A particle on a graph of six sites and six bonds with two leads

A particle hops with amplitude −1 along the bonds 1–2, 2–3, 2–4, 3–5, 4–5, 5–6, and along semi-infinite chains: one at site 3 and one at site 5. The graph's sites have energies ε, and the chains' sites 0. Is the bottom of the spectrum, E₀, a bound state below the band edge −2?
  (a) ε = (0, 0, 0, 0, 0, 0)
  (b) ε = (3, 1, 1, 1, 3, 1)
  (c) ε = (0, 1, 0, 0, 0, 1)
  (d) ε = (−1, 0, −1, 0, 0, 0)

Bounds are rounded outwards (lower ones down, upper ones up). Percentages come from the rounded numbers as printed.

(a) No hopping is positive, so for any positive ψ, H minus the ratios Hψ/ψ is a sum of squares. The least ratio is therefore a lower bound, even if ψ is not normalizable. Let ψ change by a factor x with each step out along a chain, where the ratio is then −x − 1/x. With x = 1/2 and ψ = (10, 23, 27, 21, 30, 12), Hψ on the graph is
  −23, −10 − 27 − 21 = −58, −23 − 30 − 27/2 = −133/2, −23 − 30 = −53, −27 − 21 − 12 − 15 = −75, −30
The least ratio is −53/21 there and −5/2 outside, so E₀ ≥ −53/21 ≥ −2.5239.

For an upper bound, take x = 1/2 and ψ = (2, 5, 6, 5, 7, 3). A chain at site i has the amplitudes ψᵢx, ψᵢx², …, which add ψᵢ²x²/(1 − x²) to the squared norm and −2ψᵢ²x/(1 − x²) to the energy. Over the chains Σψᵢ² = 85, so ⟨H⟩ = [−2(10 + 30 + 25 + 42 + 35 + 21) − 85·(4/3)]/[148 + 85·(1/3)] = −1318/529 ≤ −2.4914. As that is below −2, the particle binds.

Hence −2.5239 ≤ E₀ ≤ −2.4914, a gap of 6.6% of the trial state's binding energy (2.4914 − 2 = 0.4914). Numerically (uncertified) E₀ ≈ −2.4932, so the lower bound has 94% of the slack.

(b) With x = 1 and ψ = (1, 3, 3, 2, 2, 1), Hψ is
  3 − 3 = 0, 3 − 1 − 3 − 2 = −3, 3 − 3 − 2 − 3 = −5, 2 − 3 − 2 = −3, 6 − 3 − 2 − 1 − 2 = −2, 1 − 2 = −1
The least ratio is −5/3 there and −2 outside, so E₀ ≥ −2. So nothing binds below the band. Long waves on a chain approach −2, so E₀ = −2.

(c) With x = 5/9 and ψ = (6, 14, 22, 17, 26, 8), Hψ is
  −14, 14 − 6 − 22 − 17 = −31, −14 − 26 − 110/9 = −470/9, −14 − 26 = −40, −22 − 17 − 8 − 130/9 = −553/9, 8 − 26 = −18
The least ratio is −235/99 there and −106/45 outside, so E₀ ≥ −235/99 ≥ −2.3738.

For an upper bound, take x = 4/7 and ψ = (1, 3, 5, 4, 6, 2). Over the chains Σψᵢ² = 61, so ⟨H⟩ = [−2(3 + 15 + 12 + 30 + 24 + 12) + 9 + 4 − 61·(56/33)]/[91 + 61·(16/33)] = −9323/3979 ≤ −2.3430. As that is below −2, the particle binds.

Hence −2.3738 ≤ E₀ ≤ −2.3430, a gap of 9.0% of the trial state's binding energy (2.343 − 2 = 0.343). Numerically E₀ ≈ −2.3465, so the lower bound has 89% of the slack.

(d) With x = 5/12 and ψ = (11, 20, 30, 15, 22, 8), Hψ is
  −11 − 20 = −31, −11 − 30 − 15 = −56, −30 − 20 − 22 − 25/2 = −169/2, −20 − 22 = −42, −30 − 15 − 8 − 55/6 = −373/6, −22
The least ratio is −373/132 there and −169/60 outside, so E₀ ≥ −373/132 ≥ −2.8258.

For an upper bound, take x = 2/5 and ψ = (3, 5, 8, 4, 6, 2). Over the chains Σψᵢ² = 100, so ⟨H⟩ = [−2(15 + 40 + 20 + 48 + 24 + 12) − 9 − 64 − 100·(20/21)]/[154 + 100·(4/21)] ≤ −2.8098. As that is below −2, the particle binds.

Hence −2.8258 ≤ E₀ ≤ −2.8098, a gap of 2.0% of the trial state's binding energy (2.8098 − 2 = 0.8098). Numerically E₀ ≈ −2.8127, so the lower bound has 82% of the slack.